Stability against breakup of d p μ⁻ μ⁻

Four point charges move in continuous three-dimensional space, with H = Σ pᵢ²/2mᵢ + Σᵢ<ⱼ qᵢqⱼ/rᵢⱼ and ħ = 1. Particles 1 to 4 are d, p, μ⁻, μ⁻, with charges +1, +1, −1, −1 and masses 17.75, 8.88, 1, 1 in muon masses, so that energies are in muonic hartree. Only Coulomb forces act, and nothing decays. E is the bottom of the spectrum, at zero total momentum, with identical particles symmetric in space. Labels such as 13 name groups of particles. Is there a bound state, and by how much?

All bounds are rounded outwards (lower ones down, upper ones up), with T and the required −V rounded up. Percentages come from the printed numbers and, except the first trial function's, are rounded down.

By the HVZ theorem the continuum starts at the lowest breakup into two fragments. A trial energy proves binding only against lower bounds on those. A fragment with no attraction counts as 0, and a pair with attraction −g/r and ν = 1/mᵢ + 1/mⱼ has −g²/(2ν). Triples are bounded below by a verified local energy (Barta) or by their pairs. Upper bounds come from Gaussians or from their own breakups. Rounded outwards:
13 (d μ⁻), 14: g = 1, ν = 1/17.75 + 1, energy [−0.47334, −0.47333]
23 (p μ⁻), 24: g = 1, ν = 1/8.88 + 1, energy [−0.44940, −0.44939]
123 (d p μ⁻), 124: [−0.51419, −0.51269], at least 8.3% below its pair 13
134 (d μ⁻ μ⁻): [−0.50065, −0.49809], at least 5.2% below its pair 13
234 (p μ⁻ μ⁻): [−0.47442, −0.47186], at least 4.9% below its pair 23

The breakups, up to symmetry, are:
fragments | their charges | energy
13 + 24 | 0, 0 | [−0.92274, −0.92272]
123 + 4 | +1, −1 | [−0.51419, −0.51269]
134 + 2 | −1, +1 | [−0.50065, −0.49809]
234 + 1 | −1, +1 | [−0.47442, −0.47186]
12 + 34 | +2, −2 | 0
The lowest is 13 + 24.

A first trial function is exp(−Σ aᵢⱼrᵢⱼ²), with a₁₃ = a₁₄ = 0.11, a₂₃ = a₂₄ = 0.097 and the rest zero. Its kinetic energy is (3/2)Σaν ≈ (3/2)(2 × 0.11 × 1.056 + 2 × 0.097 × 1.113) ≈ 0.672. Each ⟨1/r⟩ is √(8/(πΩ)), where Ω is the pair's resistance in a network of conductances aᵢⱼ: Ω₁₂ = 9.700, Ω₁₃ = Ω₁₄ = 6.961, Ω₂₃ = Ω₂₄ = 7.570, Ω₃₄ = 9.662. The potential energy is 0.5124 − 2 × 0.6048 − 2 × 0.5800 + 0.5134 ≈ −1.344. The total, about −0.672, is 27% short of −0.92274.

Sums of such Gaussians, symmetrized and with every aᵢⱼ locally optimized as a random search adds terms, under a growing cap on their widths, give in ball arithmetic the upper bounds U. Margins are relative, and rounded down.
Gaussians | U | margin below −0.92274 | seconds
1 | −0.797 | −13.7% | 0.08
3 | −0.919 | −0.406% | 0.2
8 | −0.982 | 6.42% | 0.7
20 | −0.99632 | 7.97% | 2.6
60 | −0.99934 | 8.30% | 6.7
200 | −0.99957 | 8.32% | 23

U first passes −0.92274 with eight Gaussians. The system is bound, by at least 0.0768. A separate comparison with the clamped-nuclei curve of H₂ gives E ≥ −1.0511, so the binding energy is at most 0.129.

In the last trial state (⟨1/r⟩ is rounded so as to raise the energy, and ⟨r⟩ is uncertified):
pairs | qᵢqⱼ | ⟨1/r⟩ | ⟨r⟩ | ⟨r⟩ of the pair alone
12 | +1 | 0.52928 | 2.18 | –
13, 14 | −1 | 0.76515 | 1.96 | 1.58
23, 24 | −1 | 0.73381 | 2.03 | 1.67
34 | +1 | 0.46952 | 2.74 | –
Its potential energy is thus V ≤ −1.9991, and its kinetic energy is found to be T ≤ 0.66361/m₁ + 0.59362/m₂ + 0.44767/m₃ + 0.44767/m₄. For other masses the same state, best dilated, gives E ≤ −V²/(4T). That proves binding if it's below each breakup whose fragments don't have opposite charges, since a 1/r tail binds any that do. For example:
change | T | E ≤ | those breakups ≥ | verdict
m₁ × 0.8 | 1.0090 | −0.9901 | −0.9165 (13 + 24) | bound
m₁ × 1.25 | 0.99210 | −1.0070 | −0.9279 (13 + 24) | bound
m₂ × 0.8 | 1.0163 | −0.9830 | −0.9117 (13 + 24) | bound
m₂ × 1.25 | 0.98621 | −1.0130 | −0.9321 (13 + 24) | bound
m₃ × 0.8 | 1.1115 | −0.8988 | −0.8403 (14 + 23) | bound
m₃ × 1.25 | 0.91005 | −1.0978 | −1.0333 (13 + 24) | bound
m₃ and m₄ × 0.8 | 1.2235 | −0.8165 | −0.7497 (13 + 24) | bound
m₃ and m₄ × 1.25 | 0.82051 | −1.2176 | −1.1318 (13 + 24) | bound
At the original masses it's enough that −V ≥ 1.9208 > √(4 × 0.99958 × 0.92274). The repulsions add up to at most 0.9988 and can only raise thresholds, so they could all be 7.8% stronger.

Suppose that only one level of the trial state's symmetry lay below ρ = −0.92274, which isn't proved. With the state's variance of 0.0173 and ρ − U ≥ 0.0768, Temple's inequality would give E ≥ −0.9995711 − 0.0173/0.0768 ≥ −1.225, no better than −1.0511. A further calculation, which weights the residual by the inverse kinetic energy (Lehmann and Goerisch), would give −0.999766. Without the hypothesis, this shows only that some level lies between that value and ρ.